CN¹²⁺ at a bond length of 0.2: a two-sided bound from Temple's inequality, and the terms that raise the lower bound

An electron moves around two fixed nuclei on the z axis: A, of charge 7, at z = −0.1, and B, of charge 6, at z = 0.1. Its distances are a from A and b from B. E is the ground-state energy. In atomic units, without the constant Coulomb energy between A and B,
  H = −∇²/2 + V, with V = −7/a − 6/b.
The task is to bound E from both sides, without a basis set. Proved bounds are rounded outwards at each step, starting from unrounded values. The window and the final percentages come from the printed energies, and a number after “at most” is rounded up.

The configurations are |a − b| ≤ 0.2 ≤ a + b. Let c = (a² + b² − 0.04)/(2ab), the cosine of the angle between the directions to A and B. The lowest state is unique and has no nodes, so it is a function of a and b. With Δ = ∇²,
  |∇a|² = 1, |∇b|² = 1, ∇a·∇b = c, Δa = 2/a, Δb = 2/b.

Let E₁ be the next level among states of this form, or the start of their continuum if there is none. On these states (H − E)(H − E₁) ≥ 0, as no level lies between. For a trial state with mean ⟨H⟩ < E₁ and variance σ² = ⟨H²⟩ − ⟨H⟩², that gives
  ⟨H⟩ − σ²/(E₁ − ⟨H⟩) ≤ E ≤ ⟨H⟩ (Temple's inequality).
E₁ may be replaced by a proved lower bound that is still above ⟨H⟩, but not by a variational estimate, which is too high. So first bound E₁ from below.

Give the nuclei shares κ₁ and κ₂ of the kinetic energy, with κ₁ + κ₂ = 1. The two parts are hydrogen-like, with levels −49/(2κ₁n²) and −18/(κ₂n²) for n ≥ 1. At the best split, these add up to −(7/n₁ + 6/n₂)²/2. By Weyl's inequality, n₁ = n₂ = 1 bounds the lowest level, and n₁ = 2, n₂ = 1 the second. This proves E₁ ≥ −45.125.

That argument ignores how much the two nuclei's lowest orbitals overlap. The Birman–Schwinger principle uses it. Let T = (k² − ∇²)/2. The eigenvalues of T⁻¹(1/a) are 1/(kn) for n ≥ 1, and the largest belongs to the Sturmian exp(−ka). So in the inner product ⟨f|T|g⟩,
  kT⁻¹(7/a + 6/b) ≤ 13/2 + (7Π₁ + 6Π₂)/2,
where Π₁ and Π₂ project on the two nuclei's Sturmians. Their overlap is O = (1 + w) exp(−w), with w = 0.2k, so the second largest eigenvalue of 7Π₁ + 6Π₂ is Λ = 6.5 − √(0.25 + 42O²). At most one level lies below −k²/2 if 13/2 + Λ/2 ≤ k. Iterate, working from unrounded values and rounding k up:
  k | O | Λ | 13/2 + Λ/2
  9.5 | 0.4337 | 3.6449 | 8.3224
  8.33 | 0.5039 | 3.1964 | 8.0982
  8.1 | 0.5185 | 3.1028 | 8.0514
  8.06 | 0.5211 | 3.0863 | 8.0432
  8.05 | 0.5217 | 3.0822 | 8.0411
The condition holds at k = 8.05, which proves E₁ ≥ −32.5.

The better of these is E₁ ≥ −32.5. Now take ψ = P exp(−S). For any function g,
  H(g exp(−S)) = (Wg + ∇S·∇g − Δg/2) exp(−S), with W = V + ΔS/2 − |∇S|²/2.
The variance is the mean square of Hψ/ψ − ⟨H⟩, the deviation of the local energy. Each round shows how much of it lies in a few regions, but chooses its term by scanning a fixed list of 11 terms for P and 3 for S, with S limited to three terms in all. Terms are ranked by the lower bound that they give. The best term, one of the next four, the one with the lowest ⟨H⟩ and a few drawn at random are shortlisted and optimized more thoroughly, and the best of them is kept. A large variational calculation, which is no part of the proof, is done first to set the regions, to measure gains and to judge when to stop.
The tables below are only computed. Those of the shortlists use unrounded values, and leave out near-ties with the best. For each state that is kept, P is optimized again after S is rounded, and ⟨H⟩ and σ² are enclosed by quadrature with rigorous error bounds.

Start with S = 6.2a + 4b and P = 1. The local energy is
  W = −0.8/a − 2/b − 27.22 − 24.8c,
so its mean and variance follow from those of its terms, which are shown rounded:
  term | mean | covariances with the terms so far
  1/a | 7.715 | 50.38
  1/b | 6.349 | −1.79, 27.57
  c | 0.3788 | −1.143, −1.027, 0.2441
Then ⟨H⟩ ≈ −55.484 and σ² ≤ 140. Temple's correction is at most 140/22.9 ≤ 6.12, which proves −61.61 ≤ E ≤ −55.48.

Round 1. Of four regions, which may overlap, those with the most variance are:
  region | probability | share of σ² | mean deviation there
  a < 0.08 | 12% | 23% | within ±0.5
  b < 0.08 | 6% | 48% | −15
  c < −0.4 | 10% | 30% | 14
With S = αa + βb, some shortlisted terms for P have these values of ∇S·∇g − Δg/2:
  g = (a + b)²: −2(a + b)/a − 2(a + b)/b − 2(1 + c) + 2α(1 + c)(a + b) + 2β(1 + c)(a + b)
  g = b: −1/b + β + αc
With all the parameters optimized again for each shortlisted term:
  term | its coefficient | ⟨H⟩ | σ² | lower bound
  (a − b)⁴ in S | −60 | −55.8807 | 46.6 | −57.87
  (a − b)³ in S | no gain (meaning under about 1% of what is left to gain)
  (a + b)² in P | 0.78 | −55.4430 | 137 | −61.41
  b in P | no gain
  (a − b)² in S | −4.5 | −56.0170 | 2.50 | −56.123
Keep (a − b)² in S. Rounded, S = 5.33a + 4.25b − 4.5(a − b)² and P = 1.
Then ⟨H⟩ ≈ −56.0165 and σ² ≤ 2.52. Temple's correction is at most 2.52/23.5 ≤ 0.108, which proves −56.125 ≤ E ≤ −56.016.

Round 2. Of four regions, which may overlap, those with the most variance are:
  region | probability | share of σ² | mean deviation there
  a < 0.08 | 10% | 20% | −1.5
  a > 0.3 | 14% | 36% | 2.2
  c < −0.4 | 9% | 11% | 1.2
With S = αa + βb + γ(a − b)², some shortlisted terms for P have these values of ∇S·∇g − Δg/2:
  g = a: −1/a + α + 2γ(1 − c)(a − b) + βc
  g = (a + b)²: −2(a + b)/a − 2(a + b)/b − 2(1 + c) + 2α(1 + c)(a + b) + 2β(1 + c)(a + b)
  g = (a + b)³: −3(a + b)²/a − 3(a + b)²/b − 6(1 + c)(a + b) + 3α(1 + c)(a + b)² + 3β(1 + c)(a + b)²
  g = 1/(a + b): 1/(a(a + b)²) + 1/(b(a + b)²) − α(1 + c)/(a + b)² − β(1 + c)/(a + b)² − 2(1 + c)/(a + b)³
With all the parameters optimized again for each shortlisted term:
  term | its coefficient | ⟨H⟩ | σ² | lower bound
  (a − b)/(a + b) in P | 0.0070 | −56.01854 | 2.44 | −56.1223
  a in P | 1.8 | −56.03436 | 1.24 | −56.0872
  (a + b)² in P | −0.28 | −56.04346 | 0.839 | −56.0791
  (a + b)³ in P | −0.19 | −56.04032 | 1.31 | −56.0959
  1/(a + b) in P | −0.011 | −56.04509 | 0.600 | −56.0706
Keep 1/(a + b) in P. Rounded, S = 5.5a + 4.42b − 4.6(a − b)² and P = 1 − 0.011/(a + b).
Then ⟨H⟩ ≈ −56.04507 and σ² ≤ 0.602. Temple's correction is at most 0.602/23.5 ≤ 0.0257, which proves −56.0708 ≤ E ≤ −56.0450.

Round 3. Of four regions, which may overlap, those with the most variance are:
  region | probability | share of σ² | mean deviation there
  a < 0.08 | 11% | 35% | −0.7
  a > 0.3 | 13% | 22% | 0.68
  c < −0.4 | 9% | 26% | 0.1
With S = αa + βb + γ(a − b)², some shortlisted terms for P have these values of ∇S·∇g − Δg/2:
  g = b: −1/b + β + 2γ(a − b)(c − 1) + αc
  g = b²: −3 + 2βb + 4γb(a − b)(c − 1) + 2αbc
With all the parameters optimized again for each shortlisted term:
  term | its coefficient | ⟨H⟩ | σ² | lower bound
  (a + b)³ in P | −0.090 | −56.04785 | 0.439 | −56.0665
  (a + b)² in P | −0.16 | −56.04811 | 0.406 | −56.0653
  b in P | −0.85 | −56.04263 | 0.522 | −56.0648
  b² in P | −0.46 | −56.04104 | 0.595 | −56.0663
  a(a − b)² in P | 1.6 | −56.04630 | 0.387 | −56.0627
Keep a(a − b)² in P, although (a + b)² in P gives a lower ⟨H⟩. Rounded, S = 5.57a + 4.37b − 4.45(a − b)² and P = 1 − 0.011/(a + b) + 1.6a(a − b)².
Then ⟨H⟩ ≈ −56.04617 and σ² ≤ 0.393. Temple's correction is at most 0.393/23.5 ≤ 0.0168, which proves −56.0630 ≤ E ≤ −56.0461.

Round 4. Of four regions, which may overlap, those with the most variance are:
  region | probability | share of σ² | mean deviation there
  a < 0.08 | 11% | 17% | −0.19
  a > 0.3 | 13% | 34% | 0.7
  c < −0.4 | 9% | 22% | 0.04
With S = αa + βb + γ(a − b)², some shortlisted terms for P have these values of ∇S·∇g − Δg/2:
  g = a²: −3 + 2αa + 4γa(1 − c)(a − b) + 2βac
  g = ab: −a/b − b/a − c + αb + βa + 2γa(a − b)(c − 1) + 2γb(1 − c)(a − b) + αac + βbc
With all the parameters optimized again for each shortlisted term:
  term | its coefficient | ⟨H⟩ | σ² | lower bound
  a in P | −0.79 | −56.04757 | 0.299 | −56.0603
  a² in P | −0.35 | −56.04656 | 0.325 | −56.0604
  (a − b)/(a + b) in P | no gain
  ab in P | −0.66 | −56.04931 | 0.186 | −56.0572
Keep ab in P. Rounded, S = 5.43a + 4.22b − 4.26(a − b)² and P = 1 − 0.007/(a + b) + 1.7a(a − b)² − 0.66ab.
Then ⟨H⟩ ≈ −56.049269 and σ² ≤ 0.190. Temple's correction is at most 0.190/23.5 ≤ 0.00809, which proves −56.05736 ≤ E ≤ −56.04926.

Round 5. Of four regions, which may overlap, those with the most variance are:
  region | probability | share of σ² | mean deviation there
  a < 0.08 | 11% | 20% | −0.07
  a > 0.3 | 13% | 15% | 0.03
  c < −0.4 | 9% | 32% | 0.35
With all the parameters optimized again for each shortlisted term:
  term | its coefficient | ⟨H⟩ | σ² | lower bound
  a in P | 0.40 | −56.049312 | 0.175 | −56.05675
  (a + b)² in P | 2.5 | −56.049305 | 0.0838 | −56.05286
  (a + b)³ in P | 0.14 | −56.049524 | 0.163 | −56.05642
Keep (a + b)² in P, although (a + b)³ in P gives a lower ⟨H⟩. Rounded, S = 5.44a + 4.25b − 1.8(a − b)² and P = 1 − 0.008/(a + b) + 1.7a(a − b)² − 10.9ab + 2.58(a + b)².
Then ⟨H⟩ ≈ −56.049349 and σ² ≤ 0.0843. Temple's correction is at most 0.0843/23.5 ≤ 0.00359, which proves −56.05294 ≤ E ≤ −56.04934.

Round 6. Of four regions, which may overlap, those with the most variance are:
  region | probability | share of σ² | mean deviation there
  b < 0.08 | 8% | 10% | 0.20
  a > 0.3 | 13% | 29% | 0.18
  c < −0.4 | 9% | 11% | 0.12
With all the parameters optimized again for each shortlisted term:
  term | its coefficient | ⟨H⟩ | σ² | lower bound
  (a + b)³ in P | 0.18 | −56.049987 | 0.0275 | −56.05116
  a in P | 0.38 | −56.049481 | 0.0762 | −56.05272
  b² in P | no gain
  (a − b)/(a + b) in P | −0.0016 | −56.049260 | 0.0837 | −56.05281
Keep (a + b)³ in P. Rounded, S = 5.25a + 4.05b − 7.5(a − b)² and P = 1 − 0.0035/(a + b) + 1.4a(a − b)² + 10.95ab − 3.165(a + b)² + 0.177(a + b)³.
Then ⟨H⟩ ≈ −56.049984 and σ² ≤ 0.0280. Temple's correction is at most 0.0280/23.5 ≤ 0.00120, which proves −56.05119 ≤ E ≤ −56.04998.
Only six rounds were planned, so stop here.

The window is 0.0012 wide, at most 2.2×10⁻⁵ of the binding energy below the continuum at 0. The large variational calculation gives E ≈ −56.05019 and E₁ ≤ −25 (computed). So 83% of the window lies below E, and a better bound on E₁ could cut Temple's correction by at most 25%.